Levels of the one-dimensional well (1 + 6|x|)/(1 + |x|)⁶, from integrals of the potential

On the whole line, H = −d²/dx² − g v(x), with v = (1 + 6|x|)/(1 + |x|)⁶. Write its levels as −κ², with κ₁ > κ₂ > …. Bound κ₁ for g = 0.8, 2.5, 6.1, 12, 20 and 60, using only integrals of v and its derivatives. Relative errors are in brackets.

Bounds are rounded outwards (lower ones down, upper ones up). Percentages come from the printed numbers.

The Faddeev–Zakharov trace identities say that Σκ = I₁ + m₀, Σκ³ = I₃ − 3m₂, Σκ⁵ = I₅ + 5m₄ and Σκ⁷ = I₇ − 7m₆. The I are the Korteweg–de Vries integrals below, and mₙ = −∫₀^∞ kⁿ ln|t(k)| dk/π, where t is the transmission amplitude. Since |t| ≤ 1, the mₙ are moments of a positive measure, and dropping them gives bounds that alternate in direction.

Here, for x > 0, v′ = −30x/(1 + x)⁷ and v″ = 30(6x − 1)/(1 + x)⁸. Over the whole line, and enclosed in interval arithmetic,
∫v = 1
∫v² = 6/11 ≈ 0.5454545
∫v³ = 191/476 ≈ 0.4012605
∫v⁴ = 11014/33649 ≈ 0.3273203
∫v′² = 300/143 ≈ 2.097902
∫vv′² = 25/19 ≈ 1.3157895
∫v″² = 840/13 ≈ 64.61538

I₁ = (1/4)∫gv ≈ 0.2500000g
I₃ = (3/16)∫g²v² ≈ 0.1022727g²
I₅ = (5/32)∫(g³v³ − g²v′²/2) ≈ 0.06269695g³ − 0.1638986g²
I₇ = (35/256)∫(g⁴v⁴ − 2g³vv′² + g²v″²/5) ≈ 0.04475082g⁴ − 0.3597862g³ + 1.766827g²

For g ≤ 6.1 there is exactly one level: I₁ > 0 requires one, a wall at x = 0 removes at most one, and a validated node count finds none on either side of it. So κ₁ lies above I₁ and I₅^(1/5) (if I₅ > 0), and below I₃^(1/3) and I₇^(1/7). Cauchy–Schwarz does better: m₂² ≤ m₀m₄ raises the lower bound, and m₄² ≤ m₂m₆ lowers the upper one. Errors are measured from the middle of the node count's interval.
- g = 0.8: the four integrals are about 0.200000, 0.0654545, −0.0727943 and 0.964889. So κ₁ is above 0.200 (39%), and below 0.404 (24%) and 0.995 (206%). Cauchy–Schwarz leaves 0.222 (32%) to 0.391 (20%), and node counting gives 0.3255 < κ₁ < 0.3256.
- g = 2.5: the four integrals are about 0.625000, 0.639204, −0.0447264 and 7.16909. So κ₁ is above 0.625 (23%), and below 0.862 (5.9%) and 1.325 (63%). Cauchy–Schwarz leaves 0.739 (9.2%) to 0.849 (4.3%), and node counting gives 0.8138 < κ₁ < 0.8139.
- g = 6.1: the four integrals are about 1.52500, 3.80557, 8.13235 and 46.0403. So κ₁ is above 1.525 (1.6%) and 1.520 (1.9%), and below 1.562 (0.78%) and 1.73 (12%). Cauchy–Schwarz leaves 1.5423 (0.50%) to 1.5565 (0.42%), and node counting gives 1.54997 < κ₁ < 1.54998.

With any number of levels, κ₁³ ≤ I₃, κ₁⁷ ≤ I₇ and κ₁² ≥ I₅/I₃. If κ₁³ has to exceed I₃/2, then κ₁⁵ + (I₃ − κ₁³)^(5/3) ≥ I₅ is stronger.
- g = 12: the four integrals are about 3.00000, 14.7273, 84.7389 and 560.666. So κ₁ is below 2.452 (0.70%) and 2.470 (1.4%), and above 2.398 (1.5%) and 2.4288 (0.26%). As I₁ exceeds the best upper bound, there are at least two levels. Node counting gives 2.43504 < κ₁ < 2.43505, and numerically κ ≈ 2.435 and 0.6270, whose cubes make up 99.7% of I₃.
- g = 20: the four integrals are about 5.00000, 40.9091, 436.016 and 4988.57. So κ₁ is below 3.446 (2.4%) and 3.3751 (0.29%), and above 3.26 (3.1%) and 3.3630 (0.073%). As I₁ exceeds the best upper bound, there are at least two levels. Node counting gives 3.36544 < κ₁ < 3.36545, and numerically κ ≈ 3.365, 1.398 and 0.3089, whose cubes make up 99.9% of I₃.
- g = 60: the four integrals are about 15.0000, 368.182, 12952.5 and 508617. So κ₁ is below 7.17 (11%) and 6.535 (0.73%), and above 5.93 (8.6%) and 6.35 (2.1%). As I₁ exceeds twice the best upper bound, there are at least three levels. Node counting gives 6.4877 < κ₁ < 6.4878, and numerically κ ≈ 6.4878, 4.2182, 2.6059, 1.3136 and 0.41702, whose cubes make up all but at most 0.01% of I₃.